The magnetization curve of the spin-(1, ½, 1) Heisenberg comb with two-spin teeth

Each cell n ∈ ℤ has spins aₙ, bₙ and cₙ of lengths 1, ½ and 1 (ħ = 1), and

H = H₀ − h Sᶻ_total, with H₀ = Σₙ [aₙ·aₙ₊₁ + 2 aₙ·bₙ + bₙ·cₙ].

Bound M, the ground state's Sᶻ per cell, for h ≥ 0.

Bounds on energies, M and h are rounded outwards (lower ones down, upper ones up). Widths come from the printed bounds.

Let e(h) be the ground-state energy per cell. At h = 3.5, the translates of

K = a₁·a₂ + 2 a₁·b₁ + b₁·c₁ − 2.5 aᶻ₁ − aᶻ₂ − 3.5 bᶻ₁ − 3.5 cᶻ₁

add up to H. The lowest sectors of K begin at −6.960 for total Sᶻ = ½ (13 states), −7.663 for 3/2 (9), −7.620 for 5/2 (4) and −6.25 for 7/2 (1). So e(3.5) ≥ −7.663.

Below, L ≤ e comes in the same way from clusters of up to seven spins, with the best added operator that cancels between translates. These are separate certificates, which are not printed, and L(3.5) = −7.452 improves on the bound from K. A matrix-product state with ⟨H₀⟩ ≤ ε and magnetization m (both rounded safely) gives e ≤ U = ε − hm, rounded up. Reversing all spins shows that M ≥ 0 for h > 0. A ground state at h is a trial state at h′, so (h′ − h)M ≤ U(h) − L(h′), and the best h′ on each side gives the last column. A cluster certificate proves M = 2.5 for h > 5.753.

h | ε | m | U | L | proved M
0 | −3.3866 | 0 | −3.3866 | −3.5 | within ±0.74
0.5 | −3.2252 | 0.8429 | −3.6466 | −3.754 | 0.29 to 1.14
1 | −3.0918 | 1.0344 | −4.1262 | −4.245 | 0.74 to 1.24
1.5 | −2.9805 | 1.1237 | −4.666 | −4.786 | 0.91 to 1.31
2 | −2.8053 | 1.2233 | −5.2519 | −5.363 | 1.00 to 1.45
2.5 | −2.5084 | 1.3545 | −5.8946 | −5.972 | 1.10 to 1.56
3 | −2.1154 | 1.5 | −6.6154 | −6.693 | 1.28 to 1.68
3.5 | −1.874 | 1.5702 | −7.3697 | −7.452 | 1.39 to 1.86
4 | −1.0964 | 1.7778 | −8.2076 | −8.299 | 1.51 to 2.03
4.5 | −0.297 | 1.9661 | −9.1444 | −9.221 | 1.69 to 2.20
5 | 0.5132 | 2.1368 | −10.1708 | −10.273 | 1.89 to 2.33
5.5 | 1.4231 | 2.3099 | −11.2813 | −11.342 | 2.06 to 2.44
6 | 2.5 | 2.5 | −12.5 | −12.5 | 2.5

The trial magnetization rises at every step of this grid until it saturates.

At h = 3, the rows 2.5 and 3.5 give (−5.972 + 6.6154)/0.5 ≤ M ≤ (−6.6154 + 7.452)/0.5. That interval depends on the cluster (a run of sites in the order a₁, b₁, c₁, a₂, …) as follows. The row a₁…a₂ beats the −7.663 of K on the same cluster, because K has only simple weights and no other added operator.

best of up to three clusters of each length, by the sum of both L | L(2.5) | L(3.5) | M(3) | width, as a part of saturation | time
a₁…a₂ | −6.233 | −7.641 | 0.76 to 2.06 | 52% | 0.2 s
a₁…b₂ | −6.142 | −7.633 | 0.94 to 2.04 | 44% | 0.2 s
a₁…c₂ | −6.133 | −7.633 | 0.96 to 2.04 | 43% | 0.5 s
first table (up to 7 spins) | −5.972 | −7.452 | 1.28 to 1.68 | 16% | 6 s

The rounded table can't prove an exactly flat plateau, but it limits how wide one can be. A state of magnetization M has ⟨H₀⟩ ≥ L + hM for every row of the first table. To be a ground state it must lie at or below every trial energy, which is possible only between the fields listed here for chosen values of M.

M | ⟨H₀⟩ ≥ | lowest h | highest h
1/2 | −3.5 | 0 | (−3.0918 + 3.5)/(1.0344 − 0.5) ≤ 0.77
3/2 | −2.193 | (−2.193 + 2.8053)/(1.5 − 1.2233) ≥ 2.21 | (−1.0964 + 2.193)/(1.7778 − 1.5) ≤ 3.95